The order of the low levels of He₂H₂⁴⁺ (line with spacings R, 3R/2 and R, R = 1.5 bohr)

Two electrons move in the continuum around fixed nuclei: H(1), He(1), He(2) and H(2) lie on a line in that order, with spacings R, 3R/2 and R, where R = 1.5. In atomic units Ĥ = h₁ + h₂ + 1/r₁₂, with h = −∇²/2 − 1/r_H(1) − 2/r_He(1) − 2/r_He(2) − 1/r_H(2). Energies omit the nuclear repulsion, 2·2/1.5 + 4/2.25 + 2·2/3.75 + 1/5.25 ≈ 5.702. The point group is D∞h, of whose rotations about the z axis only multiples of 45° are used to sort the states. Levels are numbered 1¹Σg⁺, 2¹Σg⁺, … in each sector. How much of their order can be proved?

Bounds are rounded outwards (lower ones down, upper ones up). Gaps come from the printed numbers.

The states of h below −0.97 are counted by the eigenvalues above 1 of its Birman–Schwinger kernel. Expanding that in 2024 Sturmians, with a bound on the rest, shows that eigenvalue number 24 is at most 0.964, so there are only 23: 5×σg + 4×σu + 3×πu + 2×πg + δg + δu. Gaussian orbitals |i⟩ approximate those, and 2×σg + δg + 2×πu + 3×σu + πg more allow for correlation. Bounds on their residuals prove h ≥ Σ eᵢ|i⟩⟨i| − 0.97(1 − P), where P projects on all 36. These are the main ones used below, with their radius about the centre of charge, their mean inverse distance from each kind of centre (which shows where they sit) and their e:

orbital | √⟨r²⟩ | ⟨1/r_H(1)⟩ | ⟨1/r_He(1)⟩ | e
1σg | 1.36 | 0.46 | 1.21 | −3.925
1σu | 1.49 | 0.49 | 1.26 | −3.709
2σg | 2.35 | 0.69 | 0.57 | −2.323
2σu | 2.75 | 0.74 | 0.57 | −2.099
1πu | 2.0 | 0.37 | 0.57 | −2.058
3σg | 2.4 | 0.36 | 0.62 | −1.808
1πg | 2.5 | 0.41 | 0.51 | −1.695

Without repulsion a configuration has its bare energy, the sum of its e. A state with an electron outside P is only known to lie above −3.925 − 0.97 = −4.895, a ceiling on every bound from these orbitals. Bazley's projection restores part of the repulsion: by Cauchy–Schwarz, 1/r₁₂ is at least the operator that is (Q r₁₂ Q)⁻¹ on a set Q of configurations and 0 elsewhere, so that replacement lowers every level. Here Q holds all 1296 products, and the true Ĥ in the same space gives upper bounds (43 s). Each gap is relative to the level's distance below the one-electron ion at −3.924.

level | leading configuration (uncertified) | its bare energy | lower | upper | gap
1¹Σg⁺ | (1σg)² 74% | −3.925 − 3.925 = −7.850 | −7.265 | −7.254 | 0.33%
1³Σu⁺ | 1σg 1σu over 99% | −3.925 − 3.709 = −7.634 | −7.207 | −7.202 | 0.15%
1¹Σu⁺ | 1σg 1σu 93% | −3.925 − 3.709 = −7.634 | −6.585 | −6.504 | 3.1%
2¹Σg⁺ | (1σu)² 70% | −3.709 − 3.709 = −7.418 | −6.515 | −6.438 | 3.1%
1³Σg⁺ | 1σg 2σg 88% | −3.925 − 2.323 = −6.248 | −5.829 | −5.821 | 0.42%
3¹Σg⁺ | 1σg 2σg 80% | −3.925 − 2.323 = −6.248 | −5.767 | −5.747 | 1.1%
2¹Σu⁺ | 1σg 2σu 51% | −3.925 − 2.099 = −6.024 | −5.699 | −5.687 | 0.68%
2³Σu⁺ | 1σg 2σu 59% | −3.925 − 2.099 = −6.024 | −5.698 | −5.691 | 0.40%
1³Πu | 1σg 1πu 94% | −3.925 − 2.058 = −5.983 | −5.522 | −5.514 | 0.50%
1¹Πu | 1σg 1πu 90% | −3.925 − 2.058 = −5.983 | −5.476 | −5.463 | 0.84%
3³Σu⁺ | 1σu 2σg 59% | −3.709 − 2.323 = −6.032 | −5.476 | −5.459 | 1.1%
2³Σg⁺ | 1σu 2σu 71% | −3.709 − 2.099 = −5.808 | −5.370 | −5.356 | 0.98%
3¹Σu⁺ | 1σu 2σg 52% | −3.709 − 2.323 = −6.032 | −5.363 | −5.316 | 3.4%
1¹Πg | 1σu 1πu 64% | −3.709 − 2.058 = −5.767 | −5.353 | −5.348 | 0.35%
1³Πg | 1σu 1πu 71% | −3.709 − 2.058 = −5.767 | −5.339 | −5.333 | 0.43%
4¹Σg⁺ | 1σg 3σg 43% | −3.925 − 1.808 = −5.733 | −5.323 | −5.299 | 1.7%
3³Σg⁺ | 1σg 3σg 78% | −3.925 − 1.808 = −5.733 | −5.290 | −5.279 | 0.81%
5¹Σg⁺ | 1σu 2σu 40% | −3.709 − 2.099 = −5.808 | −5.189 | −5.142 | 3.9%
2³Πg | 1σg 1πg 69% | −3.925 − 1.695 = −5.620 | −5.146 | −5.132 | 1.2%
4³Σu⁺ | 1σu 3σg 91% | −3.709 − 1.808 = −5.517 | −5.106 | −5.097 | 0.77%
2¹Πg | 1σg 1πg 58% | −3.925 − 1.695 = −5.620 | −5.089 | −5.061 | 2.5%
4¹Σu⁺ | 1σu 3σg 69% | −3.709 − 1.808 = −5.517 | −5.051 | −5.026 | 2.3%

The same calculation puts every other level at −4.982 or above, so exactly 9·1 + 3·2 + 7·3 + 3·6 = 54 states lie lower, counting each level's spin and spatial degeneracy. The proved order is 1¹Σg⁺ < 1³Σu⁺ < {1¹Σu⁺, 2¹Σg⁺} < 1³Σg⁺ < 3¹Σg⁺ < {2¹Σu⁺, 2³Σu⁺} < 1³Πu < {1¹Πu, 3³Σu⁺} < {2³Σg⁺, 3¹Σu⁺, 1¹Πg, 1³Πg, 4¹Σg⁺} < 3³Σg⁺ < {5¹Σg⁺, 2³Πg} < 4³Σu⁺ < 2¹Πg < 4¹Σu⁺, with chains of overlapping enclosures in braces. Within braces, 2³Σg⁺ lies below 1¹Πg; 1¹Πg lies below 1³Πg; 1³Πg lies below 4¹Σg⁺. Repulsion puts 4³Σu⁺ below 2¹Πg, although 1σu 3σg starts 0.103 above 1σg 1πg.

Separate Temple–Lehmann bounds with correlated Gaussians narrow 1¹Σg⁺ to [−7.2549369, −7.2549249], 1³Σu⁺ to [−7.20241799, −7.20241374] and 1¹Σu⁺ to [−6.5134158, −6.5133926].

Where one configuration makes up at least half of both a triplet and a singlet of the same symmetry, the best of these enclosures test Hund's rule. The means are those of the pure configuration in each spin:

configuration | levels | ⟨r₁₂⟩ | ⟨1/r₁₂⟩ | singlet − triplet | lower level
1σg 1σu | 1³Σu⁺, 1¹Σu⁺ | 2.49, 1.08 | 0.439, 1.26 | [0.68899794, 0.68902539] | triplet
1σg 2σg | 1³Σg⁺, 3¹Σg⁺ | 2.50, 2.38 | 0.490, 0.620 | [0.054, 0.082] | triplet
1σg 2σu | 2³Σu⁺, 2¹Σu⁺ | 2.83, 2.77 | 0.442, 0.537 | [−0.008, 0.011] | undecided
1σg 1πu | 1³Πu, 1¹Πu | 2.32, 2.13 | 0.507, 0.603 | [0.038, 0.059] | triplet
1σu 2σg | 3³Σu⁺, 3¹Σu⁺ | 2.64, 2.33 | 0.501, 0.609 | [0.096, 0.160] | triplet
1σu 1πu | 1³Πg, 1¹Πg | 2.32, 2.28 | 0.510, 0.565 | [−0.020, −0.009] | singlet
1σg 1πg | 2³Πg, 2¹Πg | 2.62, 2.58 | 0.462, 0.518 | [0.043, 0.085] | triplet
1σu 3σg | 4³Σu⁺, 4¹Σu⁺ | 2.65, 2.58 | 0.444, 0.566 | [0.046, 0.080] | triplet